Handy–Bessis bounds for the well 2x⁶ − 0.1x⁴ + 6x²

A particle on the whole line has H = ½p² + V, with V = 2x⁶ − 0.1x⁴ + 6x² and ħ = m = 1. Bound the lowest level, E₀.

Bounds, including derived ones, are rounded outwards (lower ones down, upper ones up). Widths come from the printed numbers.

The lowest state has no node, so μₜ = ∫xᵗψ dx are the moments of a positive measure. For a test function h, (H − E)h = R with
  R = −0.5h″ + (2x⁶ − 0.1x⁴ + 6x² − E)h.
At E = E₀, ∫Rψ dx = 0. Taking h = xᵗ for even t gives
  2μₜ₊₆ − 0.1μₜ₊₄ + 6μₜ₊₂ − Eμₜ − 0.5t(t − 1)μₜ₋₂ = 0
With μ₀ = 1, in terms of E, μ₂ and μ₄,
  μ₆ = 0.5E − 3μ₂ + 0.05μ₄
  μ₈ = (200 + 10E − 60μ₂ + 200Eμ₂ − 1199μ₄)/400
  μ₁₀ = (200 − 11990E + 95940μ₂ + 200Eμ₂ − 2399μ₄ + 4000Eμ₄)/8000
  μ₁₂ = (−239800 − 23990E + 40000E² + 167940μ₂ − 479800Eμ₂ + 2636401μ₄ + 8000Eμ₄)/160000
  μ₁₄ = (−479800 + 37564010E + 80000E² − 249360060μ₂ − 959800Eμ₂ + 800000E²μ₂ + 7755201μ₄ − 9588000Eμ₄)/3200000

Their Hankel matrix must be positive. For instance,
  μ₂μ₆ − μ₄² = 0.5Eμ₂ − 3μ₂² + 0.05μ₂μ₄ − μ₄² ≥ 0
  μ₄μ₈ − μ₆² = −0.25E² + 3Eμ₂ + 0.5μ₄ − 0.025Eμ₄ − 9μ₂² + 0.15μ₂μ₄ + 0.5Eμ₂μ₄ − 3μ₄² ≥ 0
Where that fails, some h has R > 0, which the integral above forbids at E₀. At E = 1,
  h = x⁴ − 2x² + 1.8
  h″ = 12x² − 4
  R = 2x¹⁰ − 4.1x⁸ + 9.8x⁶ − 13.18x⁴ + 6.8x² + 0.2
R is positive, with minimum 0.20 at x = 0. As h > 0 too, the local energy E + R/h exceeds E, and E₀ > 1 (Barta).
At E = 2.2,
  h = x⁶ − 4x⁴ + 6x² − 3
  h″ = 30x⁴ − 48x² + 12
  R = 2x¹² − 8.1x¹⁰ + 18.4x⁸ − 32.8x⁶ + 30.1x⁴ − 7.2x² + 0.6
R is positive, with minimum 0.095 at x ≈ ±0.393. Here h changes sign at x ≈ ±1.00. Kept only where h < 0, so that hR < 0, the test function is a trial state of energy below E, so E₀ < 2.2.
The table has the best bounds found as more moments are used, each with an exactly checked h. Diagonalization guides the search for E. The interval's width is relative to the first excitation energy, E₁ − E₀ ≈ 3.80.

moments up to | largest parity block | E₀ | width | seconds
x⁶ | 2 | ≥ −0.1 | — | 0.02
x⁸ | 3 | ≥ −0.1 | — | 0.02
x¹⁰ | 3 | ≥ 1.2 | — | 0.03
x¹² | 4 | [1.2, 2.09] | 0.23 | 0.03
x¹⁴ | 4 | [1.72, 2.09] | 0.097 | 0.03
x¹⁶ | 5 | [1.72, 1.824] | 0.027 | 0.04
x²⁰ | 6 | [1.788, 1.8007] | 0.0033 | 0.04
x²⁴ | 7 | [1.7968, 1.79793] | 3.0×10⁻⁴ | 0.04
x²⁸ | 8 | [1.79764, 1.797722] | 2.2×10⁻⁵ | 0.04
x³² | 9 | [1.797695, 1.7977049] | 2.6×10⁻⁶ | 0.06
x⁴⁰ | 11 | [1.79770268, 1.79770272] | 1.1×10⁻⁸ | 0.09

Any positive factor may multiply both the measure and the test function, which changes the recursion. With moments up to x¹⁴, and factors scaled to the diagonalized state's size:

factor | E₀ | width
exp(−0.8x²) | [1.788, 1.818] | 0.0079
exp(−2x²) | [1.7945, 1.8008] | 0.0017
exp(−5x²) | [−1.1, 1.94] | 0.80
exp(−x⁴) | ≤ 2.00 | —
exp(−3x⁴) | ≤ 1.88 | —
exp(−6x⁴) | ≤ 2.05 | —

With the factor exp(−2x²),
  R = −0.5h″ + 4xh′ + (2x⁶ − 0.1x⁴ − 2x² + 2 − E)h
  2μₜ₊₆ − 0.1μₜ₊₄ − 2μₜ₊₂ + [2(2t + 1) − E]μₜ − 0.5t(t − 1)μₜ₋₂ = 0
At E = 1.73,
  h = x² + 4
  h′ = 2x
  h″ = 2
  R = 2x⁸ + 7.9x⁶ − 2.4x⁴ + 0.27x² + 0.08
R is positive, with minimum 0.080 at x = 0. Also h > 0, so E₀ > 1.73.
At E = 1.87,
  h = x⁴ − x² − 4.7
  h′ = 4x³ − 2x
  h″ = 12x² − 2
  R = 2x¹⁰ − 2.1x⁸ − 11.3x⁶ + 18.6x⁴ − 4.73x² + 0.389
R is positive, with minimum 0.059 at x ≈ ±0.384. Here h changes sign at x ≈ ±1.65, so E₀ < 1.87.

moments up to | E₀ with this factor | width | seconds
x⁶ | ≥ 1.1 | — | 0.01
x⁸ | [1.752, 2.4] | 0.17 | 0.02
x¹⁰ | [1.752, 1.85] | 0.026 | 0.02
x¹² | [1.768, 1.8008] | 0.0086 | 0.03
x¹⁴ | [1.7945, 1.8008] | 0.0017 | 0.03
x¹⁶ | [1.79749, 1.7997] | 5.8×10⁻⁴ | 0.03
x²⁰ | [1.79754, 1.797725] | 4.9×10⁻⁵ | 0.04
x²⁴ | [1.7977001, 1.797715] | 3.9×10⁻⁶ | 0.04
x²⁸ | [1.7977017, 1.79770300] | 3.4×10⁻⁷ | 0.05
x³² | [1.79770267, 1.79770278] | 2.9×10⁻⁸ | 0.06

Together, these bounds put E₀ in [1.79770268, 1.79770272]. E₀ is concave in the coefficient of x⁶ in V, with slope ⟨x⁶⟩. The same method gives E₀ ≥ 1.779072 at 1.4 and E₀ ≥ 1.8148049 at 2.6. The chords to E₀ ≤ 1.79770272 at 2 put ⟨x⁶⟩ in [0.0285, 0.0311], and diagonalization gives 0.0297.

Perturbation theory about the oscillator 8x², whose lowest state is exp(−2x²), multiplies that state by 1 + h₁ + h₂ + …, with
  h₁ = (753x² − 276x⁴ − 320x⁶)/3840
  h₂ = (417807x² + 935082x⁴ − 600144x⁶ − 287328x⁸ + 537600x¹⁰ + 204800x¹²)/58982400
Its partial sums, of the terms as rounded, compare with the best bounds on E₀ as follows.

order | energy term | sum | (sum − nearer bound)/(E₁ − E₀)
0 and 1 | 2309/1280 ≈ 1.803906 | 1.803906 | 0.0016
2 | ≈ −0.007084 | 1.796822 | −2.3×10⁻⁴
3 | ≈ 0.002202 | 1.799024 | 3.5×10⁻⁴
4 | ≈ −0.003896 | 1.795128 | −6.8×10⁻⁴
5 | ≈ 0.009727 | 1.804855 | 0.0019
6 | ≈ −0.034264 | 1.770591 | −0.0071

Let E* be the lowest level for odd states. With test functions x exp(−2x²) h,
  R = −0.5h″ + (4x − x⁻¹)h′ + (2x⁶ − 0.1x⁴ − 2x² + 6 − E)h
  2μₜ₊₆ − 0.1μₜ₊₄ − 2μₜ₊₂ + [2(2t + 3) − E]μₜ − 0.5t(t + 1)μₜ₋₂ = 0
  μ₆ = −3 + 0.5E + μ₂ + 0.05μ₄
  μ₈ = (540 + 10E − 2780μ₂ + 200Eμ₂ + 401μ₄)/400
  μ₁₀ = (−23460 + 4010E + 45220μ₂ + 200Eμ₂ − 87199μ₄ + 4000Eμ₄)/8000
At E = 5.44,
  h = x⁶ − 10x⁴ + 20x² + 110
  h′ = 6x⁵ − 40x³ + 40x
  h″ = 30x⁴ − 120x² + 40
  R = 2x¹² − 20.1x¹⁰ + 39x⁸ + 262.56x⁶ − 237.6x⁴ + 51.2x² + 1.6
R is positive, with minimum 1.6 at x = 0. Also h > 0, so E* > 5.44.
At E = 5.7,
  h = x⁴ − 0.8x² − 4.4
  h′ = 4x³ − 1.6x
  h″ = 12x² − 1.6
  R = 2x¹⁰ − 1.7x⁸ − 10.72x⁶ + 18.34x⁴ − 7.84x² + 1.08
R is positive, with minimum 0.079 at x ≈ ±0.539. Here h changes sign at x ≈ ±1.59, so E* < 5.7.
Moments up to x³² put E* in [5.60134589, 5.60134642], and E* − E₀ in [3.80364317, 3.80364374].